Spectral gap of a quantum graph with 13 vertices and 18 wires

The wires are AE, CD, DL, FH, HI of length 1; BC, CE, HJ of length 2; AI, BK, CF, FG of length 3; AB, DI, EH, GJ, GM, IJ of length 4. The Hamiltonian is −d²/dx², with ψ continuous and outgoing slopes that add up to zero at each vertex, so λ₁ = 0. Bound the gap λ₂. Which wire's length matters most?

Bounds are rounded outwards (lower ones down, upper ones up). Percentages and ratios come from the printed bounds.

Cutting BK, DL or GM disconnects the graph, so rearrangement compares it only with an interval of the same length 47 (Nicaise): λ₂ ≥ π²/2209 ≥ 0.00446.

From above, take ψ linear on each wire, with A = −3, B = −5, C = −3, D = −3, E = −3, F = 1, G = 7, H = 1, I = 0, J = 3, K = −7, L = −3, M = 11.

wire | ℓ | ∫ψ′² | ∫ψ | ∫ψ²
AB | 4 | 1 | −16 | 196/3
AE | 1 | 0 | −3 | 9
AI | 3 | 3 | −9/2 | 9
BC | 2 | 2 | −8 | 98/3
BK | 3 | 4/3 | −18 | 109
CD | 1 | 0 | −3 | 9
CE | 2 | 0 | −6 | 18
CF | 3 | 16/3 | −3 | 7
DI | 4 | 9/4 | −6 | 12
DL | 1 | 0 | −3 | 9
EH | 4 | 4 | −4 | 28/3
FG | 3 | 12 | 12 | 57
FH | 1 | 0 | 1 | 1
GJ | 4 | 4 | 20 | 316/3
GM | 4 | 4 | 36 | 988/3
HI | 1 | 1 | 1/2 | 1/3
HJ | 2 | 2 | 4 | 26/3
IJ | 4 | 9/4 | 6 | 12
all | 47 | 265/6 | 5 | 803

With its mean removed, λ₂ ≤ (265/6)/(803 − 5²/47) = 12455/226296 ≤ 0.05504.

On all such functions, ∫ψ′² − 0.051∫ψ² has the diagonal (1.447, 0.9303, 2.197, 2.148, 1.631, 1.548, 0.6463, 2.614, 1.629, 0.83, 0.2823, 0.983, 0.182) and the off-diagonals −1.0085 for ℓ = 1, −0.517 for ℓ = 2, −0.3588 for ℓ = 3 and −0.284 for ℓ = 4. Of its pivots 1.45, 0.875, 1.89, 1.61, 0.600, 1.41, 0.555, 1.51, 0.157, −4.37, 0.154, 0.566, 0.017, one is negative, so these functions' gap exceeds 0.051. The rest of a general ψ vanishes at the vertices, adds its energy without a cross term, and costs at least π²/16. By Cauchy–Schwarz, 1/λ₂ ≤ 1/0.051 + 16/π², so λ₂ ≥ 0.04710. Dividing the wires into equal elements, the same two arguments give:

length | nodes | lower | upper | width/upper | time
1 | 42 | 0.05082 | 0.05109 | 0.53% | 3 ms
1/2 | 89 | 0.050855 | 0.050922 | 0.13% | 8 ms
1/4 | 183 | 0.050864 | 0.050881 | 0.033% | 30 ms
1/8 | 371 | 0.0508666 | 0.0508709 | 0.0085% | 0.1 s

On a wire of length ℓ, a solution of energy k² is fixed by its end values, which allows an exact count. The number of levels below k² is Σ⌊kℓ/π⌋ plus the number of negative Gaussian pivots of the vertex matrix with diagonal Σ cot kℓ and off-diagonals −1/sin kℓ.

Here every kℓ is below π, so only the pivots count.

k | pivots, A to M | count
0.22553 | 6.39, 3.85, 8.36, 7.12, 2.60, 6.24, 2.42, 6.59, 0.393, −38.0, 0.640, 2.44, 0.00012 | 1
0.22554 | 6.39, 3.85, 8.36, 7.12, 2.60, 6.24, 2.42, 6.59, 0.393, −38.1, 0.640, 2.44, −2.8×10⁻⁵ | 2

The count alone gives 0.0508637 ≤ λ₂ ≤ 0.0508683, and its lower bound is 11 times the first one. The elements' best lower bound is sharper, so in all 0.0508666 ≤ λ₂ ≤ 0.0508683.

Shortening a wire cannot lower λ₂. Here each in turn loses a length of 1/2.

wire | trial ψ at its vertices | new λ₂ ≥ | new λ₂ ≤ | change of midpoint
FG | 1, 7 | 0.053627 | 0.053629 | +5.4%
CF | −3, 1 | 0.052177 | 0.052179 | +2.6%
EH | −3, 1 | 0.051357 | 0.051358 | +0.96%
GJ | 7, 3 | 0.052392 | 0.052393 | +3.0%
GM | 7, 11 | 0.054311 | 0.054312 | +6.8%
AI | −3, 0 | 0.051475 | 0.051476 | +1.2%
DI | −3, 0 | 0.051192 | 0.051193 | +0.64%
IJ | 0, 3 | 0.051269 | 0.051270 | +0.79%
AB | −3, −5 | 0.051670 | 0.051671 | +1.6%
BC | −5, −3 | 0.052129 | 0.052130 | +2.5%
BK | −5, −7 | 0.052087 | 0.052088 | +2.4%
HJ | 1, 3 | 0.051598 | 0.051599 | +1.4%
HI | 1, 0 | 0.051432 | 0.051433 | +1.1%
AE | −3, −3 | 0.051181 | 0.051182 | +0.62%
CD | −3, −3 | 0.051134 | 0.051136 | +0.53%
CE | −3, −3 | 0.051127 | 0.051128 | +0.51%
DL | −3, −3 | 0.051102 | 0.051103 | +0.46%
FH | 1, 1 | 0.051200 | 0.051202 | +0.66%

Among these, the largest rise is 6.8%, for GM.